Temple–Kato bounds from the top down for a quadratic-plus-quartic potential in three dimensions

A particle in three dimensions has H = −∇² + V with V = 2r⁴ − 4r² (ħ²/2m = 1). E₀ < E₁ < … are its levels among radial states. Starting from a crude lower bound on E₂, enclose E₁ and then E₀.

Bounds are rounded outwards (lower ones down, upper ones up), and energy variances are rounded up. Gaps and percentages come from the rounded numbers as printed.

Here ∇²ψ = ψ″ + 2ψ′/r, with weight r².

The harmonic potential V₀ = 4r² has levels eₙ = 2(4n + 3). Since
  V − V₀ + 8 = 2r⁴ − 8r² + 8 = 2(r² − 2)² ≥ 0
min–max gives E₂ ≥ 22 − 8 = 14.

Write η for a state's mean energy and σ² for its variance. For χ = (r² − 1)φ with φ = e^(−r²), (H − 10)χ = (2r⁶ − 10r⁴ + 12r² − 2)φ. Averaging over the normalized φ², ⟨rⁿ⁺²⟩/⟨rⁿ⟩ = (n + 3)/4, so ⟨r²⟩ = 3/4, ⟨r⁴⟩ = 15/16, ⟨r⁶⟩ = 105/64, ⟨r⁸⟩ = 945/256, ⟨r¹⁰⟩ = 10395/1024 and ⟨r¹²⟩ = 135135/4096. Then
  ‖χ‖² = ⟨r⁴ − 2r² + 1⟩ = 15/16 − 3/2 + 1 = 7/16
  (χ, (H − 10)χ) = ⟨2r⁸ − 12r⁶ + 22r⁴ − 14r² + 2⟩ = 945/128 − 315/16 + 165/8 − 21/2 + 2 = −23/128
  ‖(H − 10)χ‖² = ⟨4r¹² − 40r¹⁰ + 148r⁸ − 248r⁶ + 184r⁴ − 48r² + 4⟩ = 135135/1024 − 51975/128 + 34965/64 − 3255/8 + 345/2 − 36 + 4 = 6007/1024
so η₁ = 10 + (−23/128)/(7/16) = 537/56 and σ₁² = (6007/1024)/(7/16) − (23/56)² = 2595/196. As (H − E₁)(H − 14) ≥ 0, E₁ ≥ 537/56 − (2595/196)/(14 − 537/56) = 13017/1976 > 6.587.

Now E₁ ≥ 13/2 serves in Temple's inequality for the lowest level. For ψ = (1 + r²)φ with φ = e^(−5r²/4), (H − 1)ψ = (2r⁶ − 33r⁴/4 + 25r²/4 + 1/2)φ. Averaging over the normalized φ², ⟨rⁿ⁺²⟩/⟨rⁿ⟩ = (n + 3)/5, so ⟨r²⟩ = 3/5, ⟨r⁴⟩ = 3/5, ⟨r⁶⟩ = 21/25, ⟨r⁸⟩ = 189/125, ⟨r¹⁰⟩ = 2079/625 and ⟨r¹²⟩ = 27027/3125. Then
  ‖ψ‖² = ⟨r⁴ + 2r² + 1⟩ = 3/5 + 6/5 + 1 = 14/5
  (ψ, (H − 1)ψ) = ⟨2r⁸ − 25r⁶/4 − 2r⁴ + 27r²/4 + 1/2⟩ = 378/125 − 21/4 − 6/5 + 81/20 + 1/2 = 281/250
  ‖(H − 1)ψ‖² = ⟨4r¹² − 33r¹⁰ + 1489r⁸/16 − 809r⁶/8 + 493r⁴/16 + 25r²/4 + 1/4⟩ = 108108/3125 − 68607/625 + 281421/2000 − 16989/200 + 1479/80 + 15/4 + 1/4 = 76909/25000
so η = 1 + (281/250)/(14/5) = 981/700 and σ² = (76909/25000)/(14/5) − (281/700)² < 0.938. Thus E₀ ≥ 981/700 − 0.938/(13/2 − 981/700) > 1.217.

Since E₀ ≤ 981/700, also (H − 981/700)(H − E₁) ≥ 0, and χ gives Kato's E₁ ≤ 537/56 + (2595/196)/(537/56 − 981/700) < 11.207.

So 1.217 ≤ E₀ ≤ 1.402, a gap of 5.6% of the zero-point energy (3.32). Numerically (uncertified) E₀ ≈ 1.3229. On the same scale the lower bound misses it by 3.2%, and the upper by 2.4%. The interval 6.587 ≤ E₁ ≤ 11.207, around the numerical 9.3308, is 58% of the numerical spacing.